Ising network of six spins with a uniform cavity mode

With Pauli matrices X, Y, Z, and no cut-off on the quanta, whose energy is the unit,
H = h + a†a + gV(a + a†), g = 0.4,
h = 0.5(X₁ + X₂ + X₃ + X₄ + X₅ + X₆) + 0.25(Z₁Z₂ + Z₁Z₅ + Z₂Z₃ + Z₂Z₄ + Z₂Z₆ + Z₃Z₄ + Z₃Z₅ + Z₃Z₆ + Z₄Z₅ + Z₄Z₆),
V = Z₁ + Z₂ + Z₃ + Z₄ + Z₅ + Z₆.
Enclose the lowest energy E.

Bounds are rounded outwards (lower ones down, upper ones up). Gaps come from the printed numbers.

h has the lowest level −3.252. With |A|² = A†A, dropping |a + gV|² leaves h − 0.16V² ≥ −4.400, where
V² = 6 + 2(Z₁Z₂ + Z₁Z₃ + Z₁Z₄ + Z₁Z₅ + Z₁Z₆ + Z₂Z₃ + Z₂Z₄ + Z₂Z₅ + Z₂Z₆ + Z₃Z₄ + Z₃Z₅ + Z₃Z₆ + Z₄Z₅ + Z₄Z₆ + Z₅Z₆).
The bound ignores the commutators
C = [h, V] = −i(Y₁ + Y₂ + Y₃ + Y₄ + Y₅ + Y₆),
D = [V, C] = −2(X₁ + X₂ + X₃ + X₄ + X₅ + X₆),
C†C = 6 + 2(Y₁Y₂ + Y₁Y₃ + Y₁Y₄ + Y₁Y₅ + Y₁Y₆ + Y₂Y₃ + Y₂Y₄ + Y₂Y₅ + Y₂Y₆ + Y₃Y₄ + Y₃Y₅ + Y₃Y₆ + Y₄Y₅ + Y₄Y₆ + Y₅Y₆).

Eigenstates have ⟨[H, Va]⟩ = ⟨(C − V)a − gV²⟩ = 0. Adding cg times this and its adjoint turns the square into |a + g(1 − c)V − gcC|², and leaves h − g²[(1 + c²)V² − c(1 − c)D + c²C†C]. Its lowest level, a lower bound on E for any c, is at least −4.339 at c = 0.05, −4.305 at 0.1, −4.303 at 0.15, −4.334 at 0.2 and −4.403 at 0.25 (near the best of eleven values tried, 20 ms in all). For c = 0.15 the operator is
h − 0.1636V² + 0.0204D − 0.0036C†C = −1.0032 + 0.4592(X₁ + X₂ + X₃ + X₄ + X₅ + X₆) − 0.0072(Y₁Y₂ + Y₁Y₃ + Y₁Y₄ + Y₁Y₅ + Y₁Y₆ + Y₂Y₃ + Y₂Y₄ + Y₂Y₅ + Y₂Y₆ + Y₃Y₄ + Y₃Y₅ + Y₃Y₆ + Y₄Y₅ + Y₄Y₆ + Y₅Y₆) − 0.0772(Z₁Z₂ + Z₁Z₅ + Z₂Z₃ + Z₂Z₄ + Z₂Z₆ + Z₃Z₄ + Z₃Z₅ + Z₃Z₆ + Z₄Z₅ + Z₄Z₆) − 0.3272(Z₁Z₃ + Z₁Z₄ + Z₁Z₆ + Z₂Z₅ + Z₅Z₆).

The adiabatic bound works with the coordinate q = (a + a†)/2 instead. The zero-point energy of an oscillator of frequency κ gives a†a ≥ (1 − κ²)q² − (1 − κ)/2, and what is left can be minimized at each q. The lowest level of h + 0.8qV is concave in q, so it lies above its chords, and its slope is at most 4.8 in size. At q = 0, ±0.4, …, ±2.8 it is at least −3.253, −3.46, −4.079, −5.081, −6.406, −7.967, −9.672, −11.457. With κ = 0.05 the worst piece is 0.558 − 4.2625q + 0.9975q² − 0.475, at q ≈ 2.137, so E ≥ −4.471. A finer and wider grid gives −4.460 at κ = 0.05, and a coherent state at q = 2.1 gives E ≤ −3.972.

Ritz gives −3.461 with 1 quantum, −3.566 with 2, −3.733 with 4, −3.992 with 8 and −4.06783 with 16. From below, E ≥ x if every 64×64 pivot Fₙ = h + n − x − (n + 1)g²VFₙ₊₁⁻¹V is positive, where a completed square shows Fₙ ≥ n/2 for large n. With that and Ritz at 33 quanta, E is in [−4.0679394, −4.0679393] (0.2 s). Relative to the shift from h's level (≈ 0.816) the gaps are 41% (square), 29% (commutator) and 48% (adiabatic).

uncertified means | h | V² | D | C†C
lowest level at c = 0 | −1.33 | 19.18 | 9.35 | 2.09
at c = 0.15 | −0.77 | 22.58 | 8.30 | 2.47
Ritz state, with ⟨a†a⟩ ≈ 3.8 | −0.06 | 25.74 | 6.56 | 6.61

As g varies, with the lower bounds on the left:
g | square | commutator (c) | adiabatic (κ) | E | coherent state
0.1 | −3.287 | −3.274 (0.25) | −3.278 (0.95) | [−3.266, −3.265] | −3.252
0.2 | −3.399 | −3.344 (0.25) | −3.343 (0.82) | [−3.309, −3.308] | −3.252
0.3 | −3.642 | −3.513 (0.25) | −3.504 (0.5) | [−3.409, −3.408] | −3.252
0.4 | −4.400 | −4.303 (0.15) | −4.460 (0.05) | [−4.068, −4.067] | −3.972
0.6 | −10.734 | −10.724 (0.02) | −11.176 (0) | [−10.682, −10.681] | −10.671
0.8 | −20.675 | −20.671 (0.01) | −21.150 (0) | [−20.652, −20.651] | −20.648